Certified correlations of the spin-½ Heisenberg two-leg ladder

Each cell n ∈ ℤ has spins aₙ and bₙ of length ½ (ħ = 1), and

H = Σₙ [aₙ·aₙ₊₁ + bₙ·bₙ₊₁ + 0.5 aₙ·bₙ].

Bound the mean of O = bₙ·aₙ₊₂, averaged over n, in every ground state, and then other correlations.

Bounds, including those on probabilities, are rounded outwards (lower ones down, upper ones up). Widths and probabilities come from the printed bounds.

The spectrum of O runs from −0.75 to 0.25. A matrix-product state of bond dimension χ = 48 has energy at most U = −0.969 per cell. A ground state of H is a trial state for H + tΣₙO, so if that operator's energy is at least L(t), then t⟨O⟩ ≥ L(t) − U.

For t = 1, that operator is the sum of the translates of

K = 0.485 a₂·a₃ + 0.515 a₃·a₄ + 0.515 b₁·b₂ + 0.485 b₂·b₃ + 0.25 a₂·b₂ + 0.25 a₃·b₃ + 0.5 b₁·a₃ + 0.5 b₂·a₄.

The sectors of K begin at −1.029 for total spin 0, −1.337 for 1, −0.454 for 2 and 0.875 for 3. So ⟨O⟩ ≥ (−1.337 + 0.969)/1 ≥ −0.368.

For t = −1, take

K = 0.42 a₂·a₃ + 0.58 a₃·a₄ + 0.58 b₁·b₂ + 0.42 b₂·b₃ + 0.25 a₂·b₂ + 0.25 a₃·b₃ − 0.5 b₁·a₃ − 0.5 b₂·a₄.

The sectors of K begin at −1.093 for total spin 0, −1.0944 for 1, −0.408 for 2 and 0.375 for 3. So ⟨O⟩ ≤ (−1.095 + 0.969)/(−1) ≤ 0.126.

Averaged over translations, any state's density matrix on the consecutive sites b₁, a₂, b₂, a₃, b₃, a₄, b₄, a₅, b₅, a₆ (written b₁…a₆) has equal marginals on its first and last eight spins. Minimizing the energy over all such matrices, at round values of t picked with hindsight from the optimization below, gives:

t | L(t) | ⟨O⟩
−1 | −0.995 | ≤ 0.026
−0.5 | −0.955 | ≤ −0.028
−0.2 | −0.9700 | ≤ 0.005
0.2 | −1.0341 | ≥ −0.326
0.5 | −1.109 | ≥ −0.280
1 | −1.280 | ≥ −0.311

With t optimized for each side, and shown rounded, the interval closes as follows. Each row rests on separate certificates, which are not printed. Widths are fractions of the operator's spectral range.

best cluster tried of each length, by L(0) | L(0) | best t (lower, upper) | ⟨O⟩ | width | time
a₁…a₃ | −1.278 | 2.28, −3.03 | −0.511 to 0.212 | 72% | 0.06 s
b₁…a₄ | −1.057 | 0.819, −0.772 | −0.362 to 0.108 | 47% | 0.06 s
a₁…a₄ | −1.051 | 0.83, −0.715 | −0.361 to 0.072 | 43% | 0.09 s
a₁…b₄ | −1.051 | 0.83, −0.76 | −0.361 to 0.071 | 43% | 0.1 s
a₁…a₅ | −1.014 | 0.677, −0.516 | −0.301 to 0.008 | 31% | 0.3 s
b₁…a₆ | −0.997 | 0.479, −0.405 | −0.280 to −0.031 | 25% | 1 s

Without any U, b₁…a₆ allows −0.75 to 0.25; with U = −0.62499 (χ = 1), −0.578 to 0.25; with U = −0.79 (χ = 2), −0.476 to 0.196; with U = −0.943 (χ = 4), −0.325 to 0.023; with U = −0.963 (χ = 8), −0.292 to −0.017.

The same method bounds other means. The last two columns, from the density matrix that gives L(0) and from the trial state, are uncertified.

operator | spectral range | proved on b₁…a₆ | width | at L(0) | trial state
aₙ·aₙ₊₁ | 1 | −0.464 to −0.384 | 8.0% | −0.437 | −0.414
aₙ·bₙ | 1 | −0.396 to −0.084 | 31% | −0.246 | −0.283
bₙ·aₙ₊₁ | 1 | 0.060 to 0.236 | 18% | 0.175 | 0.187
bₙ·aₙ₊₂ | 1 | −0.280 to −0.031 | 25% | −0.161 | −0.157
aₙ·aₙ₊₂ | 1 | 0.124 to 0.246 | 12% | 0.205 | 0.177
bₙ·aₙ₊₃ | 1 | 0.025 to 0.215 | 19% | 0.146 | 0.116
aₙ·aₙ₊₃ | 1 | −0.349 to −0.077 | 27% | −0.213 | −0.137
bₙ·aₙ₊₄ | 1 | −0.280 to 0.009 | 29% | −0.161 | −0.096
aₙ·aₙ₊₄ | 1 | −0.013 to 0.246 | 26% | 0.205 | 0.096

These averages over n have consequences. The spins aₙ and aₙ₊₁ are entangled for at least some n, as −0.384 < −0.25, the limit for separable states, and form a singlet with mean probability 63.4 to 71.4%. The signs of ⟨bₙ·aₙ₊₄⟩ and ⟨aₙ·aₙ₊₄⟩ stay open.